He₄⁷⁺ as a triangle with a tail: a two-sided bound from Temple's inequality, with the next level bounded by Sturmians

An electron moves around these fixed nuclei, with positions (x, y, z) in bohr:
  1: charge 2 at (0.18, 0, 0)
  2: charge 2 at (−0.69, 0.5, 0)
  3: charge 2 at (−0.69, −0.5, 0)
  4: charge 2 at (1.2, 0, 0)
E is the ground-state energy. In atomic units, without the constant repulsion between the nuclei, H = −∇²/2 + V, where V is the sum over the nuclei of −(charge)/(distance from the nucleus). Write Δ for ∇².
A variational calculation with many Gaussians gives E ≈ −8.246 (computed). It guides the search, but the proof does not rely on it. The task is to bound E from both sides, without a basis set. Proved bounds are rounded outwards at each step, and the window comes from the printed bounds.

Let E₁ be the next level among states that are even in y and z, as the lowest one is. On these states (H − E)(H − E₁) ≥ 0, as no level lies between. For a trial state with mean ⟨H⟩ < E₁ and variance σ² = ⟨H²⟩ − ⟨H⟩², that gives
  ⟨H⟩ − σ²/(E₁ − ⟨H⟩) ≤ E ≤ ⟨H⟩ (Temple's inequality).
E₁ may be replaced by a proved lower bound that is still above ⟨H⟩, but not by a variational estimate, which is too high. So first bound E₁ from below.

Let T = (k² − ∇²)/2. By the Birman–Schwinger principle, H has as many levels below −k²/2 as −kT⁻¹V has eigenvalues above k. For one nucleus of charge Z, that operator's eigenvalues are Z/n, and its eigenfunctions are the Sturmians of shell n, which are hydrogen-like orbitals that all have the exponent k. Keep the shells n ≤ N on each nucleus, and raise its other eigenvalues to Z/(N + 1). In the inner product ⟨f|T|g⟩, that gives
  −kT⁻¹V ≤ C + F,
where the number C is the sum of Z/(N + 1) over the nuclei, and F is the sum of Z(1/n − 1/(N + 1)) times the projection on each shell that is kept. F has finite rank, so its eigenvalues are those of a small matrix of the Sturmians' overlaps. These are polynomials times exponentials, such as (1 + kR) exp(−kR) for two 1s Sturmians a distance R apart. If C plus F's second largest eigenvalue on these states is at most k, then E₁ ≥ −k²/2. Each step tries one more shell on each group of nuclei, up to N = 3, and keeps the best if it gains enough. Here are the smallest such k, rounded up, as shells are added, where N is listed for the groups of nuclei {1}, {2, 3} and {4}:
  N | size of the matrix | C | k | F's two largest eigenvalues | −k²/2, rounded down
  1, 1, 1 | 3 | 4.000 | 5.02 | 1.085, 1.011 | −12.61
  2, 1, 1 | 5 | 3.667 | 4.74 | 1.364, 1.064 | −11.24
  1, 2, 1 | 6 | 3.333 | 4.41 | 1.488, 1.069 | −9.73 (kept)
  1, 1, 2 | 5 | 3.667 | 4.77 | 1.342, 1.099 | −11.38
  2, 2, 1 | 8 | 3.000 | 4.3 | 1.634, 1.291 | −9.25
  1, 3, 1 | 12 | 3.000 | 4.2 | 1.784, 1.191 | −8.82 (kept)
  1, 2, 2 | 8 | 3.000 | 4.35 | 1.504, 1.344 | −9.47
  2, 3, 1 | 14 | 2.667 | 4.1 | 1.958, 1.423 | −8.41
  1, 3, 2 | 14 | 2.667 | 4.05 | 1.830, 1.383 | −8.21 (kept)
  2, 3, 2 | 16 | 2.333 | 3.87 | 2.063, 1.533 | −7.49 (kept)
  1, 3, 3 | 18 | 2.500 | 4.03 | 1.859, 1.529 | −8.13
  3, 3, 2 | 20 | 2.167 | 3.83 | 2.225, 1.655 | −7.34
  2, 3, 3 | 20 | 2.167 | 3.81 | 2.140, 1.640 | −7.26 (kept)
  3, 3, 3 | 24 | 2.000 | 3.76 | 2.314, 1.755 | −7.07 (kept)
At k = 3.76, the condition was verified in interval arithmetic, which proves E₁ ≥ −7.07.

Terms that are alike share a coefficient, and are written as sums:
  Σ is over all the nuclei
  Σ_A is over nucleus 1
  Σ_B is over nuclei 2 and 3
  Σ_C is over nucleus 4
  Σ_K is over the pairs (1, 2) and (1, 3), 1.0 apart
  Σ_L is over the pair (1, 4), 1.0 apart
  Σ_M is over the pair (2, 3), 1.0 apart
  Σ_T is over the triple (1, 2, 3)
Inside a sum, a, b and d are the electron's distances from the first, second and third nucleus. So |∇a| = 1 and Δa = 2/a, and c = ∇a·∇b is the cosine of the angle between the directions to the two nuclei. Also r² = x² + y² + z².

Now take ψ = P, with P a combination of Slater-like functions, so that Hψ = VP − ΔP/2. The variance is the mean square of Hψ/ψ − ⟨H⟩, the deviation of the local energy. The tables of regions show where that is large, but do not steer the search. Each round scans a fixed list of functions, with exponents and constants sized from the variational calculation, skipping any that are nearly combinations of those in use. Of the candidates that do not raise ⟨H⟩ too far, it keeps the one that gives the least σ². The others shown are sampled afterwards, favouring a low σ² or ⟨H⟩ but leaving out near-ties with the one kept. These rounds are only computed, and the last state is then treated rigorously.

Using the computed E, draw an exponent at random near 0.9√(−2E), and round it. Start with equal orbitals on all the nuclei, P = Σ(exp(−3.8a)).
Then ⟨H⟩ ≈ −7.0733 and σ² ≈ 33. Temple's correction is about 33/0.0033 ≈ 10000.

Round 1. The variance comes from these regions:
  region | probability | share of σ² | mean deviation there
  within 0.3 of nucleus 1 | 9% | 18% | 3
  within 0.3 of nucleus 2 or 3 | 17% | 42% | 4
  within 0.3 of nucleus 4 | 8% | 26% | 6
  in between | 65% | 14% | −2.2
  over 1 from every nucleus | 1% | under 0.5% | −2.2
Some of the candidates have these Laplacians:
  f = Σ_K((a + b) exp(−1.9a − 1.9b)), Δf = Σ_K((2/a − 3.8(a + b)/a + 2/b − 3.8(a + b)/b − 7.6(1 + c) + 7.22(1 + c)(a + b)) exp(−1.9a − 1.9b)).
  f = y² exp(−3.8√(0.3 + r²))/(0.3 + r²), Δf = (2/(0.3 + r²) − 26.6y²/((0.3 + r²)√(0.3 + r²)) − 14y²/(0.3 + r²)² + 14.44r²y²/(0.3 + r²)² + 19r²y²/((0.3 + r²)²√(0.3 + r²)) + 8r²y²/(0.3 + r²)³) exp(−3.8√(0.3 + r²)).
  f = Σ_B(a² exp(−6a)), Δf = Σ_B((6 − 36a + 36a²) exp(−6a)).
  f = Σ_M((a + b) exp(−1.9a − 1.9b)), Δf = Σ_M((2/a − 3.8(a + b)/a + 2/b − 3.8(a + b)/b − 7.6(1 + c) + 7.22(1 + c)(a + b)) exp(−1.9a − 1.9b)).
With the coefficients that minimize σ² for each of the 90 candidates, the results include:
  function | its coefficient | ⟨H⟩ | σ²
  Σ_K((a + b) exp(−1.9a − 1.9b)) | 6.5 | −8.17 | 0.861
  y² exp(−3.8√(0.3 + r²))/(0.3 + r²) | 13 | −7.17 | 23.8
  Σ_B(a² exp(−6a)) | 17 | −7.60 | 10.0
  Σ_M((a + b) exp(−1.9a − 1.9b)) | 13 | −7.72 | 1.87
Keep Σ_K((a + b) exp(−1.9a − 1.9b)). Rounded, P = Σ(exp(−3.8a)) + 6 Σ_K((a + b) exp(−1.9a − 1.9b)).
Then ⟨H⟩ ≈ −8.17 and σ² ≈ 0.87. Temple's correction is about 0.87/1.1 ≈ 0.79.

Round 2. The variance comes from these regions:
  region | probability | share of σ² | mean deviation there
  within 0.3 of nucleus 1 | 7% | 11% | −1.0
  within 0.3 of nucleus 2 or 3 | 9% | 8% | −0.5
  within 0.3 of nucleus 4 | 1% | 40% | 4
  in between | 78% | 37% | 0.1
  over 1 from every nucleus | 5% | 4% | 0.8
Some of the candidates have these Laplacians:
  f = Σ_A(exp(−10a)), Δf = Σ_A((100 − 20/a) exp(−10a)).
  f = Σ_L(a exp(−3.8b)), Δf = Σ_L((2/a − 7.6a/b + 14.44a − 7.6c) exp(−3.8b)).
  f = Σ_L((b − a) exp(−3.8b)), Δf = Σ_L((−2/a + 2/b − 15.2 + 7.6a/b − 14.44a + 14.44b + 7.6c) exp(−3.8b)).
With the coefficients that minimize σ² for each of the 89 candidates, the results include:
  function | its coefficient | ⟨H⟩ | σ²
  Σ_A(exp(−10a)) | 0.13 | −8.168 | 0.819
  Σ_T(abd exp(−1.3a − 1.3b − 1.3d)) | −10 | −8.196 | 0.644
  Σ_L(a exp(−3.8b)) | −0.73 | −8.175 | 0.480
  Σ_L((b − a) exp(−3.8b)) | 0.58 | −8.188 | 0.442
Keep Σ_L((b − a) exp(−3.8b)). Rounded, P = Σ(exp(−3.8a)) + 5 Σ_K((a + b) exp(−1.9a − 1.9b)) + 0.6 Σ_L((b − a) exp(−3.8b)).
Then ⟨H⟩ ≈ −8.19 and σ² ≈ 0.44. Temple's correction is about 0.44/1.1 ≈ 0.40.

Round 3. The variance comes from these regions:
  region | probability | share of σ² | mean deviation there
  within 0.3 of nucleus 1 | 8% | 12% | −0.8
  within 0.3 of nucleus 2 or 3 | 9% | 21% | −0.2
  within 0.3 of nucleus 4 | under 0.5% | 1% | 0.2
  in between | 78% | 59% | within ±0.05
  over 1 from every nucleus | 5% | 7% | 0.8
Some of the candidates have these Laplacians:
  f = Σ_K(exp(−1.9a − 1.9b)), Δf = Σ_K((−3.8/a − 3.8/b + 7.22(1 + c)) exp(−1.9a − 1.9b)).
  f = Σ_B(exp(−3.8a)/(2 + a)), Δf = Σ_B((−7.6/(a(2 + a)) + 14.44/(2 + a) − 2/(a(2 + a)²) + 7.6/(2 + a)² + 2/(2 + a)³) exp(−3.8a)).
  f = Σ_M(b² exp(−3.8a) + a² exp(−3.8b)), Δf = Σ_M((6 − 7.6b²/a + 14.44b² − 15.2bc) exp(−3.8a) + (6 − 7.6a²/b + 14.44a² − 15.2ac) exp(−3.8b)).
  f = Σ_L(b² exp(−3.8a)), Δf = Σ_L((6 − 7.6b²/a + 14.44b² − 15.2bc) exp(−3.8a)).
  f = Σ_K(exp(−3a − 3b)), Δf = Σ_K((−6/a − 6/b + 18 + 18c) exp(−3a − 3b)).
With the coefficients that minimize σ² for each of the 88 candidates, the results include:
  function | its coefficient | ⟨H⟩ | σ²
  Σ_K(exp(−1.9a − 1.9b)) | 3.1 | −8.207 | 0.264
  Σ_B(exp(−3.8a)/(2 + a)) | −0.46 | −8.197 | 0.392
  Σ_M(b² exp(−3.8a) + a² exp(−3.8b)) | −0.31 | −8.218 | 0.271
  Σ_L(b² exp(−3.8a)) | 0.19 | −8.190 | 0.417
  Σ_K(exp(−3a − 3b)) | 4.6 | −8.202 | 0.293
Keep Σ_K(exp(−1.9a − 1.9b)). Rounded, P = Σ(exp(−3.8a)) + 4.5 Σ_K((a + b) exp(−1.9a − 1.9b)) + 0.6 Σ_L((b − a) exp(−3.8b)) + 3 Σ_K(exp(−1.9a − 1.9b)).
Then ⟨H⟩ ≈ −8.21 and σ² ≈ 0.26. Temple's correction is about 0.26/1.1 ≈ 0.24.

Round 4. The variance comes from these regions:
  region | probability | share of σ² | mean deviation there
  within 0.3 of nucleus 1 | 9% | 9% | −0.4
  within 0.3 of nucleus 2 or 3 | 9% | 15% | −0.1
  within 0.3 of nucleus 4 | under 0.5% | 2% | −0.2
  in between | 78% | 70% | 0.04
  over 1 from every nucleus | 4% | 4% | 0.5
Some of the candidates have these Laplacians:
  f = Σ_K((a² − b²) exp(−6a)), Δf = Σ_K((−36a + 12b²/a + 36a² − 36b² + 24bc) exp(−6a)).
  f = Σ_L(b exp(−3.8a)), Δf = Σ_L((2/b − 7.6b/a + 14.44b − 7.6c) exp(−3.8a)).
  f = Σ_L(exp(−1.9a − 1.9b)), Δf = Σ_L((−3.8/a − 3.8/b + 7.22(1 + c)) exp(−1.9a − 1.9b)).
  f = x² exp(−3.8√(1 + r²))/(1 + r²), Δf = (2/(1 + r²) − 26.6x²/((1 + r²)√(1 + r²)) − 14x²/(1 + r²)² + 14.44r²x²/(1 + r²)² + 19r²x²/((1 + r²)²√(1 + r²)) + 8r²x²/(1 + r²)³) exp(−3.8√(1 + r²)).
With the coefficients that minimize σ² for each of the 87 candidates, the results include:
  function | its coefficient | ⟨H⟩ | σ²
  Σ_K((a² − b²) exp(−6a)) | −0.035 | −8.207 | 0.259
  Σ_L(b exp(−3.8a)) | no gain (meaning under about 1%)
  Σ_L(exp(−1.9a − 1.9b)) | 3.5 | −8.229 | 0.163
  x² exp(−3.8√(1 + r²))/(1 + r²) | 62 | −8.227 | 0.131
  Σ_M(b² exp(−3.8a) + a² exp(−3.8b)) | −0.27 | −8.223 | 0.181
Keep x² exp(−3.8√(1 + r²))/(1 + r²). Rounded, P = Σ(exp(−3.8a)) + 4 Σ_K((a + b) exp(−1.9a − 1.9b)) + 0.5 Σ_L((b − a) exp(−3.8b)) + 4 Σ_K(exp(−1.9a − 1.9b)) + 60x² exp(−3.8√(1 + r²))/(1 + r²).
Then ⟨H⟩ ≈ −8.23 and σ² ≈ 0.13. Temple's correction is about 0.13/1.2 ≈ 0.11.

Round 5. The variance comes from these regions:
  region | probability | share of σ² | mean deviation there
  within 0.3 of nucleus 1 | 8% | 22% | −0.5
  within 0.3 of nucleus 2 or 3 | 9% | 14% | −0.18
  within 0.3 of nucleus 4 | under 0.5% | 1% | −0.18
  in between | 79% | 59% | 0.06
  over 1 from every nucleus | 4% | 4% | 0.35
Some of the candidates have these Laplacians:
  f = Σ_K(exp(−3.8b)/(0.5 + a)), Δf = Σ_K((−7.6/(b(0.5 + a)) + 14.44/(0.5 + a) − 2/(a(0.5 + a)²) + 7.6c/(0.5 + a)² + 2/(0.5 + a)³) exp(−3.8b)).
  f = x exp(−6√(0.3 + r²)), Δf = (36r²x/(0.3 + r²) + 6r²x/((0.3 + r²)√(0.3 + r²)) − 30x/√(0.3 + r²)) exp(−6√(0.3 + r²)).
  f = x exp(−6√(1 + r²)), Δf = (36r²x/(1 + r²) + 6r²x/((1 + r²)√(1 + r²)) − 30x/√(1 + r²)) exp(−6√(1 + r²)).
  f = Σ_K(exp(−1.9a − 3.8b)), Δf = Σ_K((−3.8/a − 7.6/b + 3.61(5 + 4c)) exp(−1.9a − 3.8b)).
  f = Σ_L(ab exp(−3a − 3b)), Δf = Σ_L((2a/b + 2b/a − 6a(2 + c) − 6b(2 + c) + 2c + 18ab(1 + c)) exp(−3a − 3b)).
  f = x exp(−3.8√(0.3 + r²))/(0.3 + r²), Δf = (−19x/((0.3 + r²)√(0.3 + r²)) − 10x/(0.3 + r²)² + 14.44r²x/(0.3 + r²)² + 19r²x/((0.3 + r²)²√(0.3 + r²)) + 8r²x/(0.3 + r²)³) exp(−3.8√(0.3 + r²)).
  f = Σ_K(exp(−5a − 5b)), Δf = Σ_K((−10/a − 10/b + 50 + 50c) exp(−5a − 5b)).
With the coefficients that minimize σ² for each of the 86 candidates, the results include:
  function | its coefficient | ⟨H⟩ | σ²
  Σ_K(exp(−3.8b)/(0.5 + a)) | −0.20 | −8.230 | 0.124
  x exp(−6√(0.3 + r²)) | 22 | −8.237 | 0.0843
  x exp(−6√(1 + r²)) | 250 | −8.238 | 0.0924
  Σ_K(exp(−1.9a − 3.8b)) | −0.70 | −8.230 | 0.124
  Σ_L(ab exp(−3a − 3b)) | 2.3 | −8.229 | 0.129
  x exp(−3.8√(0.3 + r²))/(0.3 + r²) | 1.9 | −8.236 | 0.0898
  Σ_K(exp(−5a − 5b)) | −11 | −8.230 | 0.115
Keep x exp(−6√(0.3 + r²)). Rounded, P = Σ(exp(−3.8a)) + 3.7 Σ_K((a + b) exp(−1.9a − 1.9b)) + 0.5 Σ_L((b − a) exp(−3.8b)) + 5.3 Σ_K(exp(−1.9a − 1.9b)) + 70x² exp(−3.8√(1 + r²))/(1 + r²) + 20x exp(−6√(0.3 + r²)).
Then ⟨H⟩ ≈ −8.236 and σ² ≈ 0.086. Temple's correction is about 0.086/1.2 ≈ 0.072.

Round 6. The variance comes from these regions:
  region | probability | share of σ² | mean deviation there
  within 0.3 of nucleus 1 | 9% | 12% | −0.18
  within 0.3 of nucleus 2 or 3 | 9% | 20% | −0.06
  within 0.3 of nucleus 4 | under 0.5% | 3% | −0.6
  in between | 78% | 61% | 0.02
  over 1 from every nucleus | 4% | 4% | 0.24
Some of the candidates have these Laplacians:
  f = Σ_M((a − b) exp(−3.8a) + (b − a) exp(−3.8b)), Δf = Σ_M((2/a − 2/b − 15.2 + 7.6b/a + 14.44a − 14.44b + 7.6c) exp(−3.8a) + (−2/a + 2/b − 15.2 + 7.6a/b − 14.44a + 14.44b + 7.6c) exp(−3.8b)).
  f = Σ_L((a + b)² exp(−1.9a − 1.9b)), Δf = Σ_L((4(a + b)/a − 3.8(a + b)²/a + 4(a + b)/b − 3.8(a + b)²/b + 4(1 + c) − 15.2(1 + c)(a + b) + 7.22(1 + c)(a + b)²) exp(−1.9a − 1.9b)).
  f = Σ_C(a exp(−6a)), Δf = Σ_C((2/a − 24 + 36a) exp(−6a)).
  f = Σ_B(a exp(−3.8a)), Δf = Σ_B((2/a − 15.2 + 14.44a) exp(−3.8a)).
  f = Σ_L((a + b) exp(−1.9a − 1.9b)), Δf = Σ_L((2/a − 3.8(a + b)/a + 2/b − 3.8(a + b)/b − 7.6(1 + c) + 7.22(1 + c)(a + b)) exp(−1.9a − 1.9b)).
With the coefficients that minimize σ² for each of the 85 candidates, the results include:
  function | its coefficient | ⟨H⟩ | σ²
  Σ_M((a − b) exp(−3.8a) + (b − a) exp(−3.8b)) | 0.16 | −8.2385 | 0.0671
  Σ_M(b² exp(−3.8a) + a² exp(−3.8b)) | −0.20 | −8.2406 | 0.0564
  Σ_L((a + b)² exp(−1.9a − 1.9b)) | no gain
  Σ_C(a exp(−6a)) | no gain
  Σ_B(a exp(−3.8a)) | 0.17 | −8.2357 | 0.0821
  Σ_L((a + b) exp(−1.9a − 1.9b)) | 0.46 | −8.2384 | 0.0824
Keep Σ_M(b² exp(−3.8a) + a² exp(−3.8b)). Rounded, P = Σ(exp(−3.8a)) + 3.4 Σ_K((a + b) exp(−1.9a − 1.9b)) + 0.5 Σ_L((b − a) exp(−3.8b)) + 4 Σ_K(exp(−1.9a − 1.9b)) + 50x² exp(−3.8√(1 + r²))/(1 + r²) + 17x exp(−6√(0.3 + r²)) − 0.2 Σ_M(b² exp(−3.8a) + a² exp(−3.8b)).
Then ⟨H⟩ ≈ −8.240 and σ² ≈ 0.057. Temple's correction is about 0.057/1.2 ≈ 0.048.
One more round still finds a gain, but only six rounds were planned, so stop here.

For the last state kept, integration with interval arithmetic on boxes, with separate bounds at the nuclei and far away, gives −8.2430 ≤ ⟨H⟩ ≤ −8.2380 and σ² ≤ 0.0581. Temple's correction is at most 0.0581/1.16 ≤ 0.0501, which proves −8.2931 ≤ E ≤ −8.2380, a window of 0.055.